Quantum energy of a crystal with the L1₀ structure at T = 1/2

An infinite crystal has lattice vectors (1, 1, 0), (1, −1, 0) and (0, 0, 2), with A of mass 3 at (0, 0, 0) and B of mass 1 at (1, 0, 1). Each pair along a unit vector n has energy ½κ(n·(u − u′))² in its displacements, with κ = 4 at distance √2 and κ = 1 at distance 2. With ħ and Boltzmann's constant 1, bound W, the excess of the quantum over the classical mean energy per mode.

Bounds are rounded outwards (lower ones down, upper ones up), and the gaps between them come from the printed numbers.

W is the mean of g = T(y coth y − 1), y = √x, over the eigenvalues x = ω² of D, the matrix of force constants with each row divided by the mass of its site. As a sum of 2Tx/(x + ν²) over Matsubara frequencies ν, g(x) has derivatives of alternating sign. Since (a − b)² ≤ 2a² + 2b² for each spring, x is at most twice the highest ω² of one atom with the rest clamped, so x ≤ 36.

Site A has four springs of 4 to mass 3, eight springs of 4 to mass 1 and six springs of 1 to mass 3, so its own block of D has eigenvalues 6, 6, 6 and it adds to tr D² 3×6² + 4×16/9 + 8×16/3 + 6×1/9 = 1426/9.
Site B has eight springs of 4 to mass 3, four springs of 4 to mass 1 and six springs of 1 to mass 1, so its own block of D has eigenvalues 18, 18, 18 and it adds to tr D² 3×18² + 8×16/3 + 4×16 + 6×1 = 3254/3.

For k = 0, 1, …, the moments mₖ = ⟨xᵏ⟩ begin 1, 12, 5594/27, 37960/9, 22515682/243, 1549515208/729. The means of (36 − x)xᵏ begin 24, 6070/27, 29168/9, 14381438/243, 882178448/729.

A Gauss, Radau or Lobatto rule replaces the spectrum by a few weighted nodes with the same moments up to order K, fixing none, one or both ends of x's range as nodes. The others are the roots of a polynomial that is orthogonal under the weight which vanishes at those ends. The rule integrates a Hermite interpolant of g, whose remainder has one sign, so rules with a node at 0 give lower bounds and the others upper bounds.
K = 1: Lobatto gives (2/3) g(0) + (1/3) g(36), so W ≥ 0.833.
   Gauss gives g(12), so W ≤ 1.236.
K = 2: Radau gives (853/2797) g(0) + 0.6950 g(2797/162), so W ≥ 1.097.
   Radau gives 0.90115 g(3035/324) + (853/8629) g(36) ≈ 0.935 + 0.247, so W ≤ 1.182.
K = 3: Lobatto gives 0.2335 g(0) + 0.72252 g(14.416) + 0.04401 g(36) ≈ 0 + 1.0118 + 0.1100, so W ≥ 1.121.
   Gauss, from the roots of 23031x² − 631152x + 2802142, gives 0.6047 g(5.573) + 0.3953 g(21.83) ≈ 0.4242 + 0.7260, so W ≤ 1.151.
K = 4: Radau, from the roots of x² − 30.96200x + 183.0908, gives 0.1023 g(0) + 0.57496 g(7.9597) + 0.3227279 g(23.00234) ≈ 0 + 0.52935 + 0.61266, so W ≥ 1.1420.
   Radau, from the roots of x² − 25.396x + 102.86, gives 0.5569 g(5.057) + 0.43222 g(20.339) + 0.01091 g(36) ≈ 0.3618 + 0.7588 + 0.0273, so W ≤ 1.1479.

Gaps are relative to the last row's midpoint, W ≈ 1.15, and some odd K are skipped.
K | W ≥ | W ≤ | gap/W
5 | 1.1440 | 1.1462 | 0.19%
6 | 1.14539 | 1.14595 | 0.049%
7 | 1.14552 | 1.14573 | 0.018%
8 | 1.145636 | 1.145696 | 0.0052%
10 | 1.1456626 | 1.1456690 | 0.00056%
12 | 1.14566553 | 1.14566623 | 6.1×10⁻⁵%
These rules and 12 exact moments took 0.5 s. The Wigner–Kirkwood series begins 2 − 2797/1215 + 7592/1701 − 1608263/164025 ≈ −5.644, with growing terms. Over a range of T, K = 8 gives:
T | W ≥ | W ≤
2 | 0.467865 | 0.467866
1 | 0.802981 | 0.802982
1/2 | 1.145636 | 1.145696
1/4 | 1.3770 | 1.3784
1/8 | 1.4993 | 1.5030

Taking diagonal elements on A alone, with moments 1, 6, 1426/27, 19252/27, 3156242/243, 198980276/729, …, bounds its kinetic energy per coordinate: 0.60339700 ≤ ⟨p²/2m⟩ ≤ 0.60339721, where classically it is 1/4.